Certified correlations of a spin-(½, 1) Heisenberg strip with two sites, three triangles and one square per cell

Each cell n ∈ ℤ has spins aₙ and bₙ of lengths ½ and 1 (ħ = 1), and

H = Σₙ [aₙ·bₙ + bₙ·aₙ₊₁ + aₙ·aₙ₊₁ + aₙ·bₙ₊₁ + bₙ·aₙ₊₂].

Bound the mean of O = aₙ·bₙ, averaged over n, in every ground state, and then other correlations.

Bounds, including those on probabilities, are rounded outwards (lower ones down, upper ones up). Widths and probabilities come from the printed bounds.

The spectrum of O runs from −1 to 0.5. A matrix-product state of bond dimension χ = 48 has energy at most U = −2.2072 per cell. A ground state of H is a trial state for H + tΣₙO, so if that operator's energy is at least L(t), then t⟨O⟩ ≥ L(t) − U.

For t = 1, that operator is the sum of the translates of

K = 0.105 a₂·b₂ + 1.775 a₃·b₃ + 0.12 a₄·b₄ + 0.005 b₁·a₂ + 0.915 b₂·a₃ + 0.08 b₃·a₄ + 0.395 a₂·a₃ + 0.605 a₃·a₄ + 0.05 a₂·b₃ + 0.95 a₃·b₄ + 0.95 b₁·a₃ + 0.05 b₂·a₄.

The lowest sectors of K begin at −2.970 for total spin 5/2, −2.967 for 7/2 and −2.947 for 9/2. So ⟨O⟩ ≥ (−2.970 + 2.2072)/1 ≥ −0.763.

For t = −0.5, take

K = 0.04 a₂·b₂ + 0.42 a₃·b₃ + 0.04 a₄·b₄ + 0.12 b₁·a₂ + 0.84 b₂·a₃ + 0.04 b₃·a₄ + 0.5 a₂·a₃ + 0.5 a₃·a₄ + 0.06 a₂·b₃ + 0.94 a₃·b₄ + 0.88 b₁·a₃ + 0.12 b₂·a₄.

The lowest sectors of K begin at −1.996 for total spin 5/2, −2.0011 for 7/2 and −1.973 for 9/2. So ⟨O⟩ ≤ (−2.002 + 2.2072)/(−0.5) ≤ −0.410.

Averaged over translations, any state's density matrix on the consecutive sites a₁, b₁, a₂, b₂, a₃, b₃, a₄, b₄, a₅ (written a₁…a₅) has equal marginals on its first and last seven spins. Minimizing the energy over all such matrices, at round values of t picked with hindsight from the optimization below, gives:

t | L(t) | ⟨O⟩
−1 | −1.783 | ≤ −0.424
−0.5 | −1.980 | ≤ −0.454
−0.2 | −2.1373 | ≤ −0.349
0.5 | −2.586 | ≥ −0.758
1 | −2.955 | ≥ −0.748
2 | −3.775 | ≥ −0.784

With t optimized for each side, and shown rounded, the interval closes as follows. Each row rests on separate certificates, which are not printed. Widths are fractions of the operator's spectral range.

best cluster tried of each length, by L(0) | L(0) | best t (lower, upper) | ⟨O⟩ | width | time
b₁…b₃ | −2.539 | 2.53, −1.3034 | −0.869 to −0.058 | 54% | 0.1 s
a₁…b₃ | −2.530 | 2.44, −1.346 | −0.861 to −0.062 | 53% | 0.1 s
b₁…b₄ | −2.258 | 0.775, −0.578 | −0.752 to −0.440 | 21% | 0.3 s
a₁…b₄ | −2.258 | 0.76, −0.576 | −0.752 to −0.445 | 20% | 0.8 s
a₁…a₅ | −2.256 | 0.79, −0.576 | −0.745 to −0.457 | 19% | 4 s

Without any U, a₁…a₅ allows −1 to 0.5; with U = −1.74999 (χ = 1), −0.960 to −0.033; with U = −2.005 (χ = 2), −0.884 to −0.227; with U = −2.153 (χ = 4), −0.798 to −0.379.

The same method bounds other means. The last two columns, from the density matrix that gives L(0) and from the trial state, are uncertified.

operator | spectral range | proved on a₁…a₅ | width | at L(0) | trial state
aₙ·bₙ | 1.5 | −0.745 to −0.457 | 19% | −0.613 | −0.609
aₙ·aₙ₊₁ | 1 | 0.176 to 0.25 | 7.4% | 0.237 | 0.227
aₙ·bₙ₊₁ | 1.5 | −0.756 to −0.491 | 18% | −0.633 | −0.608
bₙ·bₙ₊₁ | 3 | 0.864 to 1 | 4.5% | 0.991 | 0.955
aₙ·aₙ₊₂ | 1 | 0.174 to 0.25 | 7.6% | 0.241 | 0.207
bₙ·bₙ₊₂ | 3 | 0.867 to 1 | 4.4% | 0.994 | 0.911
aₙ·bₙ₊₂ | 1.5 | −0.734 to −0.284 | 30% | −0.534 | −0.386
aₙ·aₙ₊₃ | 1 | 0.094 to 0.25 | 16% | 0.230 | 0.184
bₙ·bₙ₊₃ | 3 | 0.791 to 1 | 7.0% | 0.994 | 0.861

These averages over n have consequences. The spins aₙ and bₙ add up to ½ with mean probability 63.8 to 83.0%. The term aₙ·aₙ₊₁ has a positive mean energy, at least 0.176. The spins aₙ and bₙ₊₁ add up to ½ with mean probability 66.0 to 83.8%.